The transverse-field Ising model on a polyhedron of 7 triangles and 3 pentagons, at Γ = 4

With Pauli matrices on 10 sites, H = C − Γ Σ Xᵢ and C = Σ J ZᵢZⱼ over 18 bonds:
J = −1 on the path 1–2–…–10, 1–6, 1–10, 2–9, 2–10, 3–5, 4–8, 6–10, 7–10, 8–10
Bound the lowest energy E₀.

Bounds are rounded outwards (lower ones down, upper ones up), and the values g(b) are rounded down before they are summed. Errors come from the printed bounds.

C is least, −18, in 2 configurations, such as all up. So −18 − 10×4 = −58 ≤ E₀ ≤ −40, the energy with every X = 1. Give each site half of its bonds' energy, of size at most ½Σ|J|. Xᵢ anticommutes with that, so E₀ ≥ −6×√(4² + 1.5²) − 3×√(4² + 2²) − √(4² + 3²) ≥ −44.049.

No off-diagonal element is positive, so E₀ ≥ min Hψ/ψ over configurations, for any ψ > 0 (Barta). Take ψ = r^(C/2) with r = 0.874. If flipping site i raises C by 2bᵢ, then Hψ/ψ = Σ g(bᵢ) with g(b) = −b/2 − 4×0.874ᵇ, which is at least −4.783 at b = 6, −4.335 at 4, −4.171 at 3, −4.056 at 2, −3.996 at 1, −4 at 0, −4.077 at −1, −4.237 at −2, −4.492 at −3, −4.856 at −4, −5.975 at −6. The worst configuration at each value of C:
C | configurations | down spins of the worst | Hψ/ψ
−18 | 2 | {} | g(6) + 3g(4) + 6g(3) ≥ −42.814
−12 | 14 | {3} | g(6) + 2g(4) + 3g(3) + g(2) + 2g(1) + g(−3) ≥ −42.506
−10 | 12 | {2} | 3g(4) + 3g(3) + 3g(1) + g(−4) ≥ −42.362
−8 | 24 | {2,3} | 3g(4) + g(3) + 4g(1) + g(−1) + g(−2) ≥ −41.474
−6 | 80 | {1…9} | 3g(3) + 3g(2) + 3g(1) + g(−6) ≥ −42.644
−4 | 108 | {2,4} | 2g(4) + g(3) + g(2) + 3g(1) + g(−1) + g(−3) + g(−4) ≥ −42.31
−2 | 138 | {2,6} | g(4) + g(3) + g(2) + 4g(1) + g(−1) + 2g(−4) ≥ −42.335
0 | 192 | {1,2,3,4,6,7,8,9} | 2g(2) + 5g(1) + g(0) + g(−3) + g(−6) ≥ −42.559
2 | 192 | {1,2,3,6,7,8,9} | g(2) + 3g(1) + 2g(0) + 3g(−1) + g(−6) ≥ −42.25
4 | 150 | {2,4,6} | 2g(2) + 2g(1) + 3g(−1) + g(−3) + 2g(−4) ≥ −42.539
6 | 88 | {2,6,8} | 3g(1) + g(0) + 3g(−1) + 3g(−4) ≥ −42.787
8 | 24 | {2,3,6,8} | g(0) + 6g(−1) + g(−2) + 2g(−4) ≥ −42.411
So Barta's bound is E₀ ≥ −42.814.

The eigenvector certifies −41.37626 ≤ E₀ ≤ −41.37625. It has mean X ≈ 0.96, and weight ≈ 0.025 on the 2 minima of C. Optimized Barta and Rayleigh bounds, with sizes counted after symmetry, and errors from that upper end relative to the 1.37625 that it gains below −40:
  log ψ ∝ C (1 parameter): −42.796 (103%) and −41.345 (2.3%)
  a weight per bond (5 parameters): −42.595 (89%) and −41.348 (2.1%)
  + ZᵢZⱼ at distance 2 (11 parameters): −41.645 (20%) and −41.37547 (0.057%)
  + all ZᵢZⱼ (12 parameters): −41.545 (12%) and −41.37574 (0.037%)
  + any function of each bᵢ (20 parameters): −41.413 (2.7%) and −41.37620 (<0.01%)
Minimizing ⟨H⟩ subject only to ⟨O†O⟩ ≥ 0 needs no enumeration. It gives −41.435 (4.3%; 40 moments) with O spanned by 1 and single Paulis, −41.435 (4.3%; 89 moments) with bond ZZ too and −41.3776 (0.098%; 561 moments, 0.7 s) with all bond strings.

The two simple lower bounds at other fields, each retuned:
Γ | anticommutation ≥ | r | Barta ≥ | E₀ ≤
0.25 | −18.19 | 0.53 | −18.29 | −18.09
1 | −20.69 | 0.679 | −20.62 | −19.46
3 | −35.19 | 0.835 | −33.89 | −32.05
10 | −101.71 | 0.9493 | −101.03 | −100.48